Density-matrix bounds for H₂PS⁺ as its P–H bonds stretch, (10e, 9o)

The model geometry is planar C2v, with these bond lengths in Å: P–S 1.87; each P–H 1.42. Angle: H1–P–H2 112°. From there P–H1 and P–H2 are set to r = 1.2, 1.42, 1.7, 2.1, 2.4, 2.8 and 3.5 Å, the pieces moving rigidly. At each point H is the Coulomb Hamiltonian of 10 electrons in the 9 natural orbitals of a ¹A₁ CASSCF/def2-SVP solution, with 11 inner orbitals (7 a₁, 2 b₁, 2 b₂) kept full. This finite model is defined by its integrals in double precision, and its lower bounds say nothing about the continuum.

Orbitals at 1.42 Å (C2v labels; main atomic weights):
1 (a₁): σ(P–H); P 3s 51%, H 1s 30%
2 (b₂): in-plane π(P–S); S 3p 66%, P 3p 28%
3 (b₂): mixed; H 1s 49%, S 3p 24%
4 (a₁): σ(P–S); S 3p 54%, P 3p 30%
5 (b₁): π(P–S); S 3p 53%, P 3p 45%
6 (b₁): π*(P–S); P 3p 53%, S 3p 46%
7 (a₁): σ*(P–S, P–H); P 3s 33%, H 1s 29%, S 3p 26%
8 (b₂): σ*(P–H); P 3p 44%, H 1s 36%, non-valence 11%
9 (a₁): σ*(P–S, P–H); P 3p 42%, H 1s 28%

E(r) is H's lowest singlet eigenvalue, in millihartree (mEh) from −738.873 hartree. The correlation energy will mean its depth below the restricted Hartree–Fock solution of H that is reached from Φ, the closed-shell determinant of these orbitals with most weight in that state. How do the lower bounds hold up along this path, and do MP2 or coupled cluster fall below them?

Energy bounds are rounded outwards (lower ones down, upper ones up), and MP2, CCSD and CCSD(T) energies towards E. The bounds' gaps, and the percentages that follow, come from the printed numbers.

⟨H⟩ is linear in the one- and two-electron density matrices (the moments), so its minimum under conditions that every state obeys is a lower bound, here certified in interval arithmetic. The minimizing moments are called the optimum. With annihilators a, occupations n = a†a and their total N, ⟨B†B⟩ ≥ 0 for any linear combination B of monomials aa (D), a†a† (Q) or a†a (G). For aaa (T1) or a†aa (T2), the three-electron terms cancel in ⟨B†B + BB†⟩ ≥ 0. The moments are spin-invariant, and obey the sum rules ⟨X(N − 10)⟩ = ⟨XS_z⟩ = 0 for X = 1 or a†a.

Full CI gives the trial state Ψ (¹A₁), which is numerically exact, so the gaps below are the lower bounds' own slack.
r | natural occupations | weight of Φ | correlation energy | E ≤
1.2 Å | 1.99 1.99 1.98 1.97 1.90 0.10 0.03 0.03 0.01 | 0.92 | 89.2 | −42.133
1.42 Å | 1.98 1.98 1.97 1.97 1.90 0.10 0.04 0.03 0.02 | 0.91 | 95.4 | −96.524
1.7 Å | 1.98 1.98 1.96 1.93 1.90 0.10 0.08 0.05 0.02 | 0.88 | 111 | −57.529
2.1 Å | 1.98 1.97 1.93 1.91 1.70 0.31 0.10 0.08 0.03 | 0.76 | 152 | 23.610
2.4 Å | 1.98 1.96 1.94 1.91 1.31 0.70 0.09 0.09 0.03 | 0.58 | 215 | 47.272
2.8 Å | 1.98 1.97 1.92 1.92 1.08 0.92 0.09 0.08 0.03 | 0.49 | 295 | 47.171
3.5 Å | 1.98 1.97 1.92 1.92 1.01 0.99 0.09 0.09 0.03 | 0.45 | 351 | 45.088

Lower bounds, with each gap as a share of the correlation energy:
r | DQ | DQG | DQG+T1 | DQG+T1+T2
1.2 Å | −462 (471%) | −65.0 (26%) | −50.15 (9.0%) | −42.722 (0.66%)
1.42 Å | −551 (476%) | −121.4 (26%) | −105.65 (9.6%) | −97.198 (0.71%)
1.7 Å | −604 (492%) | −83.3 (23%) | −68.12 (9.5%) | −58.483 (0.86%)
2.1 Å | −684 (466%) | −6.3 (20%) | 9.28 (9.4%) | 21.768 (1.2%)
2.4 Å | −741 (367%) | 22.7 (11%) | 34.46 (6.0%) | 45.447 (0.85%)
2.8 Å | −741 (267%) | 32.30 (5.0%) | 39.12 (2.7%) | 46.021 (0.39%)
3.5 Å | −731 (221%) | 34.18 (3.1%) | 39.32 (1.6%) | 44.190 (0.26%)
mean seconds | 0.09 | 0.2 | 0.4 | 3.5

Next is the DQG optimum, uncertified. An eigenvalue is the least value of a condition's mean square over B with coefficients of norm 1 (– if above −10⁻⁵).
r | DQG gap | largest difference from Ψ's occupations | T1 eigenvalue | T2 eigenvalue | gap closed by T1
1.2 Å | 22.867 | 0.025 | −0.011 | −0.017 | 65%
1.42 Å | 24.876 | 0.032 | −0.013 | −0.022 | 63%
1.7 Å | 25.771 | 0.040 | −0.016 | −0.025 | 59%
2.1 Å | 29.91 | 0.041 | −0.025 | −0.034 | 52%
2.4 Å | 24.572 | 0.068 | −0.028 | −0.041 | 48%
2.8 Å | 14.871 | 0.027 | −0.020 | −0.025 | 46%
3.5 Å | 10.908 | 0.024 | −0.014 | −0.021 | 47%

At 1.42 Å, Ψ has the leading weights |222220000⟩ 0.911, |222202000⟩ 0.034, |222111100⟩ 0.0081 (digits are occupations of that point's natural orbitals, in order). The DQG optimum violates T2, for example on orbitals 1 [σ(P–H)], 5 [π(P–S)] and 9 [σ*(P–S, P–H)]. Take B₁ = a†₁↓a₉↓a₅↑ and B₂ = a†₅↓a₉↓a₁↑ (braces are anticommutators).
rounded mean of | Ψ | DQG
{B₁†, B₁} = (1−n₁↓)n₅↑n₉↓ + n₁↓(1−n₅↑)(1−n₉↓) = n₁↓ − n₁↓n₅↑ − n₁↓n₉↓ + n₅↑n₉↓ | 0.046 | 0.054
{B₂†, B₂} = n₁↑(1−n₅↓)n₉↓ + (1−n₁↑)n₅↓(1−n₉↓) | 0.005 | −0.001
{B₁†, B₂} = −[n₉↓ + (1−n₉↓)]a†₅↑a†₅↓a₁↓a₁↑ = −a†₅↑a†₅↓a₁↓a₁↑ | −0.005 | −0.013
The last column's −0.001 for B₂ is already impossible, and the cross term makes it worse. For B = B₁ + 3B₂, ⟨B†B + BB†⟩ = 0.054 − 9×0.001 − 6×0.013 = −0.033, against 0.061 in Ψ. Alone, this 2×2 block gives E ≥ −121.2, closing 0.8% of the gap.

That optimum also violates T1, for example on orbitals 2 [in-plane π(P–S)], 3 [mixed], 4 [σ(P–S)], 8 [σ*(P–H)] and 9 [σ*(P–S, P–H)]. Take B₁ = a₉↑a₃↑a₂↑ and B₂ = a₈↑a₄↑a₃↑.
rounded mean of | Ψ | DQG
{B₁†, B₁} = n₂↑n₃↑n₉↑ + (1−n₂↑)(1−n₃↑)(1−n₉↑) = 1 − n₂↑ − n₃↑ − n₉↑ + n₂↑n₃↑ + n₂↑n₉↑ + n₃↑n₉↑ | 0.0058 | 0.0096
{B₂†, B₂} = n₃↑n₄↑n₈↑ + (1−n₃↑)(1−n₄↑)(1−n₈↑) | 0.0071 | 0.0008
{B₁†, B₂} = −[n₃↑ + (1−n₃↑)]a†₂↑a†₉↑a₈↑a₄↑ = −a†₂↑a†₉↑a₈↑a₄↑ | 0.0044 | 0.0060
In the last column the cross term's size exceeds the Cauchy–Schwarz limit √(0.0096×0.0008) = 0.0028. For B = B₁ − 2B₂, ⟨B†B + BB†⟩ = 0.0096 + 4×0.0008 − 4×0.0060 = −0.0112, against 0.0166 in Ψ. Alone, this 2×2 block gains next to nothing.

At 2.1 Å, where the DQG gap is largest in mEh, Ψ has the leading weights |222220000⟩ 0.761, |222202000⟩ 0.115, |221211010⟩ 0.034. The DQG optimum violates T1, for example on orbitals 2 [in-plane π(P–S)], 5 [σ(P–H)] and 8 [mixed]. For B = a₈↑a₅↑a₂↑, {B†, B} = n₂↑n₅↑n₈↑ + (1−n₂↑)(1−n₅↑)(1−n₈↑) = 1 − n₂↑ − n₅↑ − n₈↑ + n₂↑n₅↑ + n₂↑n₈↑ + n₅↑n₈↑ has the mean 0.008 in Ψ, but −0.007 in that optimum. Alone, this inequality gains next to nothing.

That optimum also violates T2, for example on orbitals 2 [in-plane π(P–S)], 6 [σ*(P–H)] and 8 [mixed]. For B = a†₆↓a₈↑a₂↑, {B†, B} = n₂↑(1−n₆↓)n₈↑ + (1−n₂↑)n₆↓(1−n₈↑) = n₆↓ − n₂↑n₆↓ + n₂↑n₈↑ − n₆↓n₈↑ has the mean 0.010 in Ψ, but −0.009 in that optimum. Alone, this inequality gains next to nothing.

At 3.5 Å, Ψ has the leading weights |222220000⟩ 0.455, |222202000⟩ 0.447, |221120110⟩ 0.011. The DQG optimum violates T1, for example on orbitals 3 [in-plane π(P–S)] and 5, 6 [nonbonding]. For B = a₆↑a₅↓a₃↑, {B†, B} = n₃↑n₅↓n₆↑ + (1−n₃↑)(1−n₅↓)(1−n₆↑) = 1 − n₃↑ − n₅↓ − n₆↑ + n₃↑n₅↓ + n₃↑n₆↑ + n₅↓n₆↑ has the rounded mean 0.000 in Ψ, but −0.004 in that optimum. Alone, this inequality gains next to nothing.

MP2, CCSD (iterated from the CISD amplitudes) and CCSD(T) are floating-point values for the same H, on the restricted Hartree–Fock solution that Φ relaxes to. A value below a lower bound is marked with the first rung that shows it. Unmarked values lie above E.
r | HOMO–LUMO gap (hartree) | MP2 | CCSD | CCSD(T)
1.2 Å | 0.43 | −26.5 | −40.69 | −41.47
1.42 Å | 0.43 | −76.6 | −94.71 | −95.83
1.7 Å | 0.43 | −28.7 | −54.7 | −56.58
2.1 Å | 0.34 | 74.6 | 31.2 | 24.96
2.4 Å | 0.25 | 131.6 | 57.7 | 41.0 < DQG+T1+T2
2.8 Å | 0.16 | 133.7 | 55.1 | 33.5 < DQG+T1
3.5 Å | 0.10 | 24.8 < DQG | 50.0 | 36.6 < DQG+T1
CCSD(T) is below this H's exact energy at 2.4 Å, 2.8 Å and 3.5 Å, at 2.8 Å by at least 46.021 − 33.5 = 12.521 mEh (4.2% of the correlation energy). MP2 is below this H's exact energy at 3.5 Å, by at least 44.190 − 24.8 = 19.39 mEh (5.5% of the correlation energy).

One point's lower bound and another's upper bound enclose E(3.5 Å) − E(1.42 Å), which the trial energies put at 141.612.
conditions | at least | at most | width over that
DQG | 34.18 − (−96.524) = 130.704 | 45.088 − (−121.4) = 166.488 | 25%
DQG+T1 | 39.32 − (−96.524) = 135.844 | 45.088 − (−105.65) = 150.738 | 11%
DQG+T1+T2 | 44.190 − (−96.524) = 140.714 | 45.088 − (−97.198) = 142.286 | 1.1%
DQG proves that 1.42 Å is the lowest of these points in this orbital space, whereas DQ cannot rule out 1.2 Å, 1.7 Å, 2.1 Å, 2.4 Å, 2.8 Å or 3.5 Å.